Anticommutation bounds for the Kitaev–Ising model on an 11-site fragment of the kagome lattice

With Pauli matrices X, Y, Z on 11 sites, H is the sum of
ZᵢZⱼ + XᵢXⱼ on i–j = 1–2, 3–4, 5–6, 8–9, 10–11
ZᵢZⱼ + YᵢYⱼ on i–j = 2–3, 4–7, 8–10
2ZᵢZⱼ on i–j = 2–4, 5–8, 6–7, 9–10
Bound its lowest eigenvalue E₀.

Bounds, including those on the stars' eigenvalues, are rounded outwards (lower ones down, upper ones up). Percentages come from the printed bounds.

The 20 terms alone give E₀ ≥ −16×1 − 4×2 = −24. If strings P anticommute in pairs, (Σ cP)² = Σ c². Split H into such groups, and add up their minima:
  X₁X₂ + Z₂Z₃ ≥ −√2
  X₃X₄ + Y₂Y₃ + 2Z₂Z₄ ≥ −√6
  X₅X₆ + 2Z₅Z₈ ≥ −√5
  X₈X₉ + Z₈Z₁₀ ≥ −√2
  X₁₀X₁₁ + Y₈Y₁₀ + 2Z₉Z₁₀ ≥ −√6
  Y₄Y₇ + 2Z₆Z₇ ≥ −√5
  the 6 terms left, one by one, ≥ −6
So E₀ ≥ −6×1 − 2×√2 − 2×√6 − 2×√5 ≥ −18.200.

Halving some terms between two groups does better:
  Z₁Z₂ + 0.5Y₂Y₃ ≥ −√1.25
  0.5X₁X₂ + Z₂Z₃ ≥ −√1.25
  0.5X₁X₂ + 0.5Y₂Y₃ + Z₂Z₄ ≥ −√1.5
  Z₃Z₄ + 0.5Y₄Y₇ ≥ −√1.25
  0.5X₃X₄ + Z₄Z₇ ≥ −√1.25
  0.5X₃X₄ + 0.5Y₄Y₇ + Z₂Z₄ ≥ −√1.5
  Z₅Z₆ ≥ −1
  X₅X₆ + 2Z₆Z₇ ≥ −√5
  Z₈Z₉ ≥ −1
  X₈X₉ + 0.5Y₈Y₁₀ + 2Z₅Z₈ ≥ −√5.25
  Z₁₀Z₁₁ ≥ −1
  0.5X₁₀X₁₁ + Z₈Z₁₀ ≥ −√1.25
  0.5X₁₀X₁₁ + 0.5Y₈Y₁₀ + 2Z₉Z₁₀ ≥ −√4.5
So E₀ ≥ −5×√1.25 − 2×√1.5 − 3×1 − √5 − √5.25 − √4.5 ≥ −17.689.

Or split H into stars, each with half of each of one site's bonds. Their lowest eigenvalues are at least −1 for {1,11}, −2.159 for {2,4,8,10}, −1.367 for {3} and −1.619 for {5,6,7,9}, so E₀ ≥ −18.479.

From above, take a stabilizer state with Z₁Z₂ = X₁X₂ = Z₃Z₄ = Z₅Z₆ = Z₈Z₉ = Z₁₀Z₁₁ = Z₄Z₇ = Z₅Z₈ = Z₆Z₇ = Z₉Z₁₀ = −1. Then Z₈Z₁₀ = Z₈Z₉·Z₉Z₁₀ = +1 (frustrated). The other 9 terms average 0, as each anticommutes with one of these (X₃X₄ with Z₄Z₇, X₅X₆ with Z₅Z₈, X₈X₉ with Z₅Z₈, X₁₀X₁₁ with Z₉Z₁₀, Z₂Z₃ with X₁X₂, Y₂Y₃ with Z₁Z₂, Y₄Y₇ with Z₃Z₄, Y₈Y₁₀ with Z₈Z₉, …). So E₀ ≤ −3×2 − 7×1 + 1 = −12.

A Lanczos vector on 2048 states certifies E₀ ≤ −13.83404. Relative to that upper bound, the groups are 28% off, the stars 34% and the stabilizer state 13%. A moment bound minimizes ⟨H⟩ requiring only ⟨O†O⟩ ≥ 0, for O in the span of 1 and:
  the 33 single Paulis (89 moments after symmetry): E₀ ≥ −20.501, 48% off
  the 20 terms, knowing only which anticommute (Lovász): E₀ ≥ −17.617, 27% off
  the terms, with their true products (177 moments): E₀ ≥ −14.524, 5.0% off
  + all strings on a site or bond (622 moments, 0.2 s): E₀ ≥ −14.117, 2.0% off
  + products of touching terms (1080 moments, 0.7 s): E₀ ≥ −13.882, 0.35% off
  + products of any two terms (3475 moments, 17 s): E₀ ≥ −13.8357, 0.012% off

Uncertified means of each type of term:
term | Lovász | last relaxation | a ground state
ZZ on 1–2, 3–4, 5–6, … | −0.958 | −0.939 | −0.940
XX | −0.408 | −0.559 | −0.559
ZZ on 2–3, 4–7, 8–10 | −0.911 | 0.050 | 0.052
YY | −0.333 | −0.251 | −0.249
ZZ on 2–4, 5–8, 6–7, … | −0.883 | −0.718 | −0.719